Be³⁺ in a spherical cavity with a harmonic potential and a Robin wall: local-energy bounds

In atomic units, H = −½∇² − 4/r + 2r² acts in the 3D continuum region r < 1.5, with ∂ψ/∂r = −0.25ψ at r = 1.5. Bound E, the lowest level with ℓ = 0, from both sides. Levels are counted within that sector.

Bounds are rounded outwards (lower ones down, upper ones up). Gaps come from the printed numbers.

Put r = 1.5x and write the radial function as f(x). On 0 < x < 1,
  Hf = [−4x f″ − 8f′ − (48 − 81x³)f]/(18x).
The boundary condition is f′(1) = −(3/8)f(1). If f > 0 inside, E lies between the extremes of the local energy e = Hf/f (Barta). For e to stay finite, f needs f′(0) = −6f(0) (the cusp).

For f = a₀ + a₁x + a₂x² that means 6a₀ + a₁ = 0 and 3a₀ + 11a₁ + 19a₂ = 0, so f = 19 − 114x + 63x². It has a zero between 0 and 1/2, since f(1/2) = −89/4, and gives no bound.

Degree 7 allows:
  f = 2693 − 16158x + 45285x² − 75506x³ + 79329x⁴ − 51630x⁵ + 19028x⁶ − 3033x⁷,
  f′ = −16158 + 90570x − 226518x² + 317316x³ − 258150x⁴ + 114168x⁵ − 21231x⁶,
  f″ = 90570 − 453036x + 951948x² − 1032600x³ + 570840x⁴ − 127386x⁵,
  18x·Hf = −311256x + 1450608x² − 2503899x³ + 1079010x⁴ + 2949621x⁵ − 6349938x⁶ + 6571233x⁷ − 4182030x⁸ + 1541268x⁹ − 245673x¹⁰,
  e = (−103752 + 483536x − 834633x² + 359670x³ + 983207x⁴ − 2116646x⁵ + 2190411x⁶ − 1394010x⁷ + 513756x⁸ − 81891x⁹)/(16158 − 96948x + 271710x² − 453036x³ + 475974x⁴ − 309780x⁵ + 114168x⁶ − 18198x⁷).
Expand both polynomials in x^j(1 − x)^(9 − j):
j | numerator | denominator | ratio
0 | −103752 | 16158 | −6.42
1 | −450232 | 48474 | −9.29
2 | −701417 | 77814 | −9.01
3 | −658921 | 91662 | −7.19
4 | −380802 | 70488 | −5.40
5 | −242948 | 33948 | −7.16
6 | −100010 | 12102 | −8.26
7 | −18890 | 2880 | −6.56
8 | −3471 | 450 | −7.71
9 | −352 | 48 | −7.33
The denominators are positive, so f has no other zero and e is a weighted mean of the ratios. Rows 1 and 4 prove −9.29 ≤ E ≤ −5.40. Subdivision sharpens that to −8.06 ≤ E ≤ −6.42, with e least near x = 0.31.

The next level in the sector is Δ ≈ 7.61 higher. Polynomials fitted to flatten e about a numerical solution's energy, checked exactly, give:
degree | lower | upper | gap/Δ | seconds
4 | no bound | no bound | – | 0.003
6 | −8.6 | −5.9 | 0.35 | 0.01
8 | −7.72 | −7.57 | 0.020 | 0.01
10 | −7.6579 | −7.6517 | 8.1e-4 | 0.02
13 | −7.654845 | −7.654816 | 3.8e-6 | 0.03
16 | −7.654830831 | −7.654830749 | 1.1e-8 | 0.03

At E ≈ −7.655 the eigenfunction's series begins 1 − 6x + 17.7x² − 35.0x³ + 52.5x⁴ − 65.2x⁵, and f/2693 begins 1 − 6x + 16.8x² − 28.0x³ + 29.5x⁴ − 19.2x⁵. The printed f of degree 7 has ⟨r⟩ ≈ 0.3544, against 0.3570 for the eigenfunction (both uncertified). Its bounds are 0.22 Δ apart, while its mean energy is only 5.9e-4 Δ above E (from unrounded values).

The sector's lowest level of H + g/r is concave in g, with slope ⟨1/r⟩. Local-energy bounds put it above −7.2449 at g = 0.1, above −8.0741 at g = −0.1 and below −7.6548 at g = 0. The two chords give 4.099 ≤ ⟨1/r⟩ ≤ 4.193.